From DQG towards DQG+T1+T2, one inequality at a time: HBeOH with O–H2 at 1.4 Å, (6e, 6o)

The model geometry is linear, with these bond lengths in Å: Be–O 1.39; Be–H1 1.33; O–H2 0.95. From there O–H2 is set to 1.4 Å, the pieces moving rigidly. H is the Coulomb Hamiltonian of 6 electrons in the 6 natural orbitals of a ¹A₁ CASSCF/cc-pVDZ solution, with 4 inner orbitals (4 a₁) kept full. This finite model is defined by its integrals in double precision, and its lower bounds say nothing about the continuum.

Orbitals (C2v labels; main atomic weights; outer means beyond the valence shells):
1 (b₁), 2 (b₂): O 2pπ
3 (a₁): σ(O–H2); O 2p 60%, H2 1s 32%
4 (a₁): σ*(O–H2); H2 1s 64%, O 2p 27%
5 (b₁), 6 (b₂): partly outer O pπ

The determinant Φ with occupations |222000⟩ lies at −90.6010 hartree. E is H's lowest singlet eigenvalue, in millihartree (mEh) from there, and −E will be called the correlation energy. Starting from the DQG lower bound, how much does each short violated inequality of type T1 or T2 buy?

Energy bounds are rounded outwards (lower ones down, upper ones up). The gaps and percentages that follow come from the printed numbers.

⟨H⟩ is linear in the one- and two-electron density matrices (the moments), so its minimum under conditions that every state obeys is a lower bound, here certified in interval arithmetic. The minimizing moments are called the optimum. With annihilators a, occupations n = a†a and their total N, ⟨B†B⟩ ≥ 0 for any linear combination B of monomials aa (D), a†a† (Q) or a†a (G). For aaa (T1) or a†aa (T2), the three-electron terms cancel in ⟨B†B + BB†⟩ ≥ 0. The moments are spin-invariant, and obey the sum rules ⟨X(N − 6)⟩ = ⟨XS_z⟩ = 0 for X = 1 or a†a.

Full CI (55 ¹A₁ functions) gives a state Ψ with the leading weights |222000⟩ 0.946, |220200⟩ 0.023, |112011⟩ 0.0076, |121110⟩ 0.0061, |211101⟩ 0.0061, |022020⟩ 0.0047 and occupations 1.974, 1.974, 1.940, 0.061, 0.025, 0.025. Ψ proves E ≤ −111.854 and is numerically exact, so a lower bound's gap to that is its own slack. DQG gives E ≥ −116.04, a gap of 3.7% of the correlation energy, and DQG+T1+T2 gives E ≥ −112.222 (0.33%, in 0.3 s). Each step below finds a few monomials that expose a violation in the last optimum, imposes the condition on all their combinations (a small block of its matrix), and minimizes again. Progress is given as a share of the way from DQG to DQG+T1+T2. Moments are uncertified, and those of the DQG optimum include the occupations 1.972, 1.972, 1.934, 0.067, 0.027, 0.027.

Step 1. The optimum violates T1 on orbitals 1 [O 2pπ], 3 [σ(O–H2)], 4 [σ*(O–H2)] and 5 [partly outer O pπ]. Take B₁ = a₅↑a₄↑a₃↓ and B₂ = a₅↓a₅↑a₁↑ (braces are anticommutators).
rounded mean of | Ψ | DQG
{B₁†, B₁} = n₃↓n₄↑n₅↑ + (1−n₃↓)(1−n₄↑)(1−n₅↑) = 1 − n₃↓ − n₄↑ − n₅↑ + n₃↓n₄↑ + n₃↓n₅↑ + n₄↑n₅↑ | 0.0044 | 0.0034
{B₂†, B₂} = n₁↑n₅↑n₅↓ + (1−n₁↑)(1−n₅↑)(1−n₅↓) | 0.0004 | −0.0001
{B₁†, B₂} = −[n₅↑ + (1−n₅↑)]a†₃↓a†₄↑a₅↓a₁↑ = −a†₃↓a†₄↑a₅↓a₁↑ | 0.0006 | 0.0023
The last column's −0.0001 for B₂ is already impossible, and the cross term makes it worse. For B = B₁ − 2B₂, ⟨B†B + BB†⟩ = 0.0034 − 4×0.0001 − 4×0.0023 = −0.0062, against 0.0036 in Ψ. Then E ≥ −115.97, up by 0.07, and 1.8% of the way.

Step 2. The optimum violates T1 on orbitals 2 [O 2pπ], 3 [σ(O–H2)], 4 [σ*(O–H2)] and 6 [partly outer O pπ]. Take B₁ = a₆↑a₄↑a₃↓ and B₂ = a₆↓a₆↑a₂↑.
rounded mean of | Ψ | after step 1
{B₁†, B₁} = n₃↓n₄↑n₆↑ + (1−n₃↓)(1−n₄↑)(1−n₆↑) = 1 − n₃↓ − n₄↑ − n₆↑ + n₃↓n₄↑ + n₃↓n₆↑ + n₄↑n₆↑ | 0.0044 | 0.0032
{B₂†, B₂} = n₂↑n₆↑n₆↓ + (1−n₂↑)(1−n₆↑)(1−n₆↓) | 0.0004 | 0.0000
{B₁†, B₂} = −[n₆↑ + (1−n₆↑)]a†₃↓a†₄↑a₆↓a₂↑ = −a†₃↓a†₄↑a₆↓a₂↑ | −0.0006 | −0.0027
In the last column B₂ has a mean square of about zero, which by Cauchy–Schwarz leaves no room for such a cross term. For B = B₁ + B₂, ⟨B†B + BB†⟩ = 0.0032 + 0.0000 − 2×0.0027 = −0.0022, against 0.0036 in Ψ. Then E ≥ −115.86, up by 0.11, and 4.7% of the way.

Step 3. The optimum violates T2 on orbitals 1 [O 2pπ], 3 [σ(O–H2)], 4 [σ*(O–H2)] and 5 [partly outer O pπ]. Take B₁ = a†₁↓a₅↑a₃↑ and B₂ = a†₃↓a₄↑a₃↑.
rounded mean of | Ψ | after step 2
{B₁†, B₁} = (1−n₁↓)n₃↑n₅↑ + n₁↓(1−n₃↑)(1−n₅↑) = n₁↓ − n₁↓n₃↑ − n₁↓n₅↑ + n₃↑n₅↑ | 0.0311 | 0.0331
{B₂†, B₂} = n₃↑(1−n₃↓)n₄↑ + (1−n₃↑)n₃↓(1−n₄↑) | 0.0012 | −0.0002
{B₁†, B₂} = −[n₃↑ + (1−n₃↑)]a†₃↓a†₅↑a₄↑a₁↓ = −a†₃↓a†₅↑a₄↑a₁↓ | −0.0040 | −0.0052
The last column's −0.0002 for B₂ is already impossible, and the cross term makes it worse. For B = B₁ + 4B₂, ⟨B†B + BB†⟩ = 0.0331 − 16×0.0002 − 8×0.0052 = −0.0117, against 0.0183 in Ψ. Then E ≥ −115.83, up by 0.03, and 5.5% of the way.

Step 4. The optimum violates T1 on orbitals 1 [O 2pπ], 3 [σ(O–H2)], 4 [σ*(O–H2)] and 5 [partly outer O pπ]. Take B₁ = a₃↓a₃↑a₁↑, B₂ = a₄↓a₄↑a₁↑ and B₃ = a₅↑a₄↓a₃↑.
rounded mean of | Ψ | after step 3
{B₁†, B₁} = n₁↑n₃↑n₃↓ + (1−n₁↑)(1−n₃↑)(1−n₃↓) = 1 − n₁↑ − n₃↑ − n₃↓ + n₁↑n₃↑ + n₁↑n₃↓ + n₃↑n₃↓ | 0.9552 | 0.9543
{B₂†, B₂} = n₁↑n₄↑n₄↓ + (1−n₁↑)(1−n₄↑)(1−n₄↓) | 0.0323 | 0.0355
{B₃†, B₃} = n₃↑n₄↓n₅↑ + (1−n₃↑)(1−n₄↓)(1−n₅↑) | 0.0069 | 0.0057
{B₁†, B₂} = [n₁↑ + (1−n₁↑)]a†₃↑a†₃↓a₄↓a₄↑ = a†₃↑a†₃↓a₄↓a₄↑ | −0.1509 | −0.1610
{B₁†, B₃} = −[n₃↑ + (1−n₃↑)]a†₁↑a†₃↓a₅↑a₄↓ = −a†₁↑a†₃↓a₅↑a₄↓ | 0.0459 | 0.0479
{B₂†, B₃} = −[n₄↓ + (1−n₄↓)]a†₁↑a†₄↑a₅↑a₃↑ = −a†₁↑a†₄↑a₅↑a₃↑ | −0.0133 | −0.0147
For B = B₁ + 8B₂ + 11B₃, the last column gives ⟨B†B + BB†⟩ = 0.9543 + 64×0.0355 + 121×0.0057 − 16×0.1610 + 22×0.0479 − 176×0.0147 = −0.1934, against 0.1119 in Ψ. Then E ≥ −115.67, up by 0.16, and 9.7% of the way.

Step 5. The optimum violates T2 on orbitals 1 [O 2pπ], 4 [σ*(O–H2)] and 5 [partly outer O pπ]. For B = a†₄↓a₅↑a₁↑, {B†, B} = n₁↑(1−n₄↓)n₅↑ + (1−n₁↑)n₄↓(1−n₅↑) = n₄↓ − n₁↑n₄↓ + n₁↑n₅↑ − n₄↓n₅↑ has the mean 0.001 in Ψ, but −0.002 in that optimum. Then E ≥ −115.54, up by 0.13, and 13% of the way.

Step 6. The optimum violates T1 on orbitals 2 [O 2pπ], 3 [σ(O–H2)], 4 [σ*(O–H2)] and 6 [partly outer O pπ]. Take B₁ = a₃↓a₃↑a₂↑, B₂ = a₄↓a₄↑a₂↑ and B₃ = a₆↑a₄↓a₃↑.
rounded mean of | Ψ | after step 5
{B₁†, B₁} = n₂↑n₃↑n₃↓ + (1−n₂↑)(1−n₃↑)(1−n₃↓) = 1 − n₂↑ − n₃↑ − n₃↓ + n₂↑n₃↑ + n₂↑n₃↓ + n₃↑n₃↓ | 0.9552 | 0.9547
{B₂†, B₂} = n₂↑n₄↑n₄↓ + (1−n₂↑)(1−n₄↑)(1−n₄↓) | 0.0323 | 0.0345
{B₃†, B₃} = n₃↑n₄↓n₆↑ + (1−n₃↑)(1−n₄↓)(1−n₆↑) | 0.0069 | 0.0059
{B₁†, B₂} = [n₂↑ + (1−n₂↑)]a†₃↑a†₃↓a₄↓a₄↑ = a†₃↑a†₃↓a₄↓a₄↑ | −0.1509 | −0.1599
{B₁†, B₃} = −[n₃↑ + (1−n₃↑)]a†₂↑a†₃↓a₆↑a₄↓ = −a†₂↑a†₃↓a₆↑a₄↓ | −0.0459 | −0.0473
{B₂†, B₃} = −[n₄↓ + (1−n₄↓)]a†₂↑a†₄↑a₆↑a₃↑ = −a†₂↑a†₄↑a₆↑a₃↑ | 0.0133 | 0.0146
For B = B₁ + 8B₂ − 11B₃, the last column gives ⟨B†B + BB†⟩ = 0.9547 + 64×0.0345 + 121×0.0059 − 16×0.1599 + 22×0.0473 − 176×0.0146 = −0.2108, against 0.1119 in Ψ. Then E ≥ −115.14, up by 0.40, and 24% of the way.

Step 7. The optimum violates T1 on orbitals 2 [O 2pπ], 3 [σ(O–H2)] and 4 [σ*(O–H2)]. Take B₁ = a₄↓a₃↑a₂↑ and B₂ = a₄↑a₃↑a₂↓.
rounded mean of | Ψ | after step 6
{B₁†, B₁} = n₂↑n₃↑n₄↓ + (1−n₂↑)(1−n₃↑)(1−n₄↓) = 1 − n₂↑ − n₃↑ − n₄↓ + n₂↑n₃↑ + n₂↑n₄↓ + n₃↑n₄↓ | 0.0047 | 0.0032
{B₂†, B₂} = n₂↓n₃↑n₄↑ + (1−n₂↓)(1−n₃↑)(1−n₄↑) | 0.0011 | 0.0004
{B₁†, B₂} = [n₃↑ + (1−n₃↑)]a†₂↑a†₄↓a₄↑a₂↓ = a†₂↑a†₄↓a₄↑a₂↓ | 0.0010 | 0.0017
In the last column the cross term's size exceeds the Cauchy–Schwarz limit √(0.0032×0.0004) = 0.0011. For B = B₁ − 2B₂, ⟨B†B + BB†⟩ = 0.0032 + 4×0.0004 − 4×0.0017 = −0.0020, against 0.0051 in Ψ. Then E ≥ −115.13, up by 0.01, and 24% of the way.

Step 8. The optimum violates T2 on orbitals 1, 2 [O 2pπ] and 5, 6 [partly outer O pπ]. Take B₁ = a†₆↓a₆↑a₅↑ and B₂ = a†₁↓a₆↑a₂↑.
rounded mean of | Ψ | after step 7
{B₁†, B₁} = n₅↑n₆↑(1−n₆↓) + (1−n₅↑)(1−n₆↑)n₆↓ = n₆↓ + n₅↑n₆↑ − n₅↑n₆↓ − n₆↑n₆↓ | 0.00600 | 0.00627
{B₂†, B₂} = (1−n₁↓)n₂↑n₆↑ + n₁↓(1−n₂↑)(1−n₆↑) | 0.00070 | −0.00009
{B₁†, B₂} = [n₆↑ + (1−n₆↑)]a†₁↓a†₅↑a₆↓a₂↑ = a†₁↓a†₅↑a₆↓a₂↑ | −0.00065 | −0.00143
The last column's −0.00009 for B₂ is already impossible, and the cross term makes it worse. For B = B₁ + 3B₂, ⟨B†B + BB†⟩ = 0.00627 − 9×0.00009 − 6×0.00143 = −0.00312, against 0.00840 in Ψ. Then E ≥ −115.13, with no visible gain.

Some later steps, taken in the same way:
step | type | the block's lowest eigenvalue | E ≥ | of the way | gap over −E
10 | T2 | −0.00048 | −115.08 | 25% | 2.9%
15 | T2 | −0.00041 | −115.02 | 27% | 2.8%
20 | T2 | −0.00052 | −114.83 | 32% | 2.7%
30 | T1 | −0.00022 | −114.59 | 38% | 2.4%
40 | T1 | −0.000060 | −114.46 | 41% | 2.3%

At step 10, withdrawing the block of step 1, 2, 3, 4, 5, 6, 7 or 8 would cost 0.01, under 0.01, under 0.01, 0.59, under 0.01, 0.45, under 0.01 or under 0.01 mEh. After step 40, the whole matrices still have an eigenvalue of −0.0010 in T1 and −0.0025 in T2.